Order of two Bloch levels at H in a body-centred cubic lattice with space group Ia3̄d

A particle in the infinite continuum has H = −∇² + V, with

V = 3 C₁
C₁ = cos 3x sin 3y sin 2z + cyclic

Lengths are in units of a/2π and energies of (2πħ/a)²/2m, for a cube of side a. Reciprocal vectors G = (h, j, l) have integer entries with h + j + l even, and |G|² = h² + j² + l².

At Bloch vector k = (1, 0, 0), sector A is odd under (x, y, z) → (−x + π, y, −z) and (−z, −x, −y). Sector B is even under (y + π/2, −x + 3π/2, −z + π/2), and odd under (−x, y, z + π). Bound their lowest levels, E_A and E_B, and Δ = E_B − E_A. “+ cyclic” adds the two images, under x → y → z → x, of all the terms before it in its sum.

Bounds and percentage ranges are rounded outwards (lower limits down, upper ones up), and each term in a sum's upper bound is rounded up. Percentages and bounds on Δ come from the printed numbers.

Term by term V ≥ −(3×3) = −9, and subdividing the cell proves V ≥ v = −4.51.

Sector A has symmetrized waves of kinetic energy 3, 5, 9, …, of which nine are needed.

function | kinetic energy t | mean square
f₁ = sin x sin y sin z | 3 | 1/8
f₂ = sin 2x cos 2y cos z + cyclic | 9 | 3/8
f₃ = cos 3x sin 2y cos 2z + cyclic | 17 | 3/8
f₄ = sin 4x cos 2y cos z + cyclic | 21 | 3/8
f₅ = cos 4x cos y sin 2z + cyclic | 21 | 3/8
f₆ = cos 4x cos 3y sin 2z + cyclic | 29 | 3/8
f₇ = sin 4x cos 2y cos 3z + cyclic | 29 | 3/8
f₈ = sin 4x cos 4y cos z + cyclic | 33 | 3/8
f₉ = sin 4x cos 4y cos 3z + cyclic | 41 | 3/8

C₁f₁ = −(1/8) f₂ + (1/8) f₃ + (1/8) f₄ + (1/8) f₅ − (1/8) f₆ − (1/8) f₇ − (1/8) f₈ + (1/8) f₉
Vf₁ = −0.375 f₂ + 0.375 f₃ + 0.375 f₄ + 0.375 f₅ − 0.375 f₆ − 0.375 f₇ − 0.375 f₈ + 0.375 f₉

So f₁ has energy θ = 3, and squared couplings (after normalization) w₂ = 0.375²×3 = 0.421875, w₃ = 0.375²×3 = 0.421875, w₄ = 0.375²×3 = 0.421875, w₅ = 0.375²×3 = 0.421875, w₆ = 0.375²×3 = 0.421875, w₇ = 0.375²×3 = 0.421875, w₈ = 0.375²×3 = 0.421875 and w₉ = 0.375²×3 = 0.421875. W = V − v is nonnegative with mean 4.51 in f₁, so Cauchy–Schwarz gives W ≥ |Wf₁⟩⟨Wf₁|/⟨f₁, Wf₁⟩ (Aronszajn). This rank-one term lifts the lowest level of −∇² + v from −1.51 to at least E, for any E between that and the next level, 0.49, at which Σ w/(t + v − E) ≤ 4.51²/(E + 1.51) − 4.51. At E = 0.48 the left side is 0.421875/4.01 + 0.421875/12.01 + 0.84375/16.01 + 0.84375/24.01 + 0.421875/28.01 + 0.421875/36.01 ≤ 0.106 + 0.036 + 0.053 + 0.036 + 0.016 + 0.012 = 0.259 and the right is at least 5.711, so E_A ≥ 0.48. V averages 0 in f₂, so f₁ + u f₂ has energy (3 − 2.25 u + 27 u²)/(1 + 3 u²), and u = 0.062 gives E_A ≤ 2.94.

Sector B starts at t = 1, 3, 5, …, of which seven are needed.

function | t | mean square
g₁ = cos z + sin z | 1 | 1
g₂ = sin 3x sin 2y cos 2z + sin 2x cos 3y cos 2z | 17 | 1/4
g₃ = sin 3x sin 2y sin 2z − sin 2x cos 3y sin 2z | 17 | 1/4
g₄ = cos 3x sin 3y cos z + cos 3x sin 3y sin z | 19 | 1/4
g₅ = cos 3x sin 3y cos 3z − cos 3x sin 3y sin 3z | 27 | 1/4
g₆ = sin 3x sin 2y cos 4z − sin 2x cos 3y cos 4z | 29 | 1/4
g₇ = sin 3x sin 2y sin 4z + sin 2x cos 3y sin 4z | 29 | 1/4

C₁g₁ = (1/2) g₂ − (1/2) g₃ + (1/2) g₄ − (1/2) g₅ + (1/2) g₆ + (1/2) g₇
Vg₁ = 1.5 g₂ − 1.5 g₃ + 1.5 g₄ − 1.5 g₅ + 1.5 g₆ + 1.5 g₇

Here θ = 1, and w₂ = 1.5²/4 = 0.5625, w₃ = 1.5²/4 = 0.5625, w₄ = 1.5²/4 = 0.5625, w₅ = 1.5²/4 = 0.5625, w₆ = 1.5²/4 = 0.5625 and w₇ = 1.5²/4 = 0.5625. Now W has mean 4.51, and E = −1.52 lies between −3.51 and −1.51. The sum is 1.125/14.01 + 0.5625/16.01 + 0.5625/24.01 + 1.125/26.01 ≤ 0.081 + 0.036 + 0.024 + 0.044 = 0.185, against 4.51²/1.99 − 4.51 ≥ 5.711, so E_B ≥ −1.52. V averages 0 in g₂, so g₁ + u g₂ has energy (1 + 0.75 u + 4.25 u²)/(1 + 0.25 u²), and u = −0.094 gives E_B ≤ 0.97.

So far −4.46 ≤ Δ ≤ 0.49, which leaves the order open. Now let P project on a sector's n functions of least kinetic energy, listed above or not. Ritz's upper bound ignores the rest. Schur's lower bound keeps the couplings to them, but lowers V to −4.51 among them. Aronszajn's lowers W = V + 4.51 ≥ 0 to WP(PWP)⁻¹PW, and also bounds the second level, which Temple's inequality needs.

sector | n | Ritz (upper) | Schur | Aronszajn | Temple | (upper − best lower)/splitting | time
A | 1 | 3.00 | 0.48 | 0.48 | no bound | 129% | 5 ms
A | 3 | 2.93 | 2.75 | 2.76 | 1.12 | 8.7% | 5 ms
A | 7 | 2.90 | 2.77 | 2.77 | 1.47 | 6.6% | 6 ms
A | 16 | 2.823 | 2.792 | 2.792 | 2.350 | 1.6% | 7 ms
A | 36 | 2.79667 | 2.79630 | 2.79631 | 2.78561 | 0.018% | 9 ms
A | 81 | 2.796354 | 2.796335 | 2.796335 | 2.795426 | 0.00097% | 15 ms
B | 1 | 1.00 | −1.52 | −1.52 | no bound | 129% | 2 ms
B | 5 | 1.00 | 0.78 | 0.79 | −1.08 | 11% | 3 ms
B | 12 | 1.00 | 0.78 | 0.79 | −0.92 | 11% | 4 ms
B | 30 | 0.899 | 0.825 | 0.826 | 0.000 | 3.7% | 8 ms
B | 74 | 0.83750 | 0.83713 | 0.83713 | 0.82679 | 0.019% | 22 ms
B | 165 | 0.837246 | 0.837152 | 0.837153 | 0.833661 | 0.0047% | 77 ms

Hence −1.959201 ≤ Δ ≤ −1.959089, and B is lower. Among all the levels at this k (uncertified), E_B is shared by bands 1 to 6.

First-order perturbation theory gives Δ = −2. Second order gives 3 − 0.421875/6 − 0.421875/14 − 0.84375/18 − 0.84375/26 − 0.421875/30 − 0.421875/38 ≈ 2.7950622 for A, which is provably too low, by 0.064% to 0.066% of |Δ|. For B it gives 1 − 1.125/16 − 0.5625/18 − 0.5625/26 − 1.125/28 ≈ 0.8366243, which is provably too low, by 0.026% to 0.032% of |Δ|.

Against E_A ≈ 2.7963, at n = 7 the Ritz value, 2.8992, is 0.1029 too high and the Schur bound, 2.7711, is 0.0252 too low. The omitted part of the state has mean kinetic energy 26 and mean potential −0.1 (uncertified), where the bound assumes −4.51. Giving every omitted function the least of their kinetic energies, 19, makes the Schur bound 2.6848, which multiplies its error by 4.4. Using the floor −9 instead makes the Schur bound 2.7264, which multiplies its error by 2.8.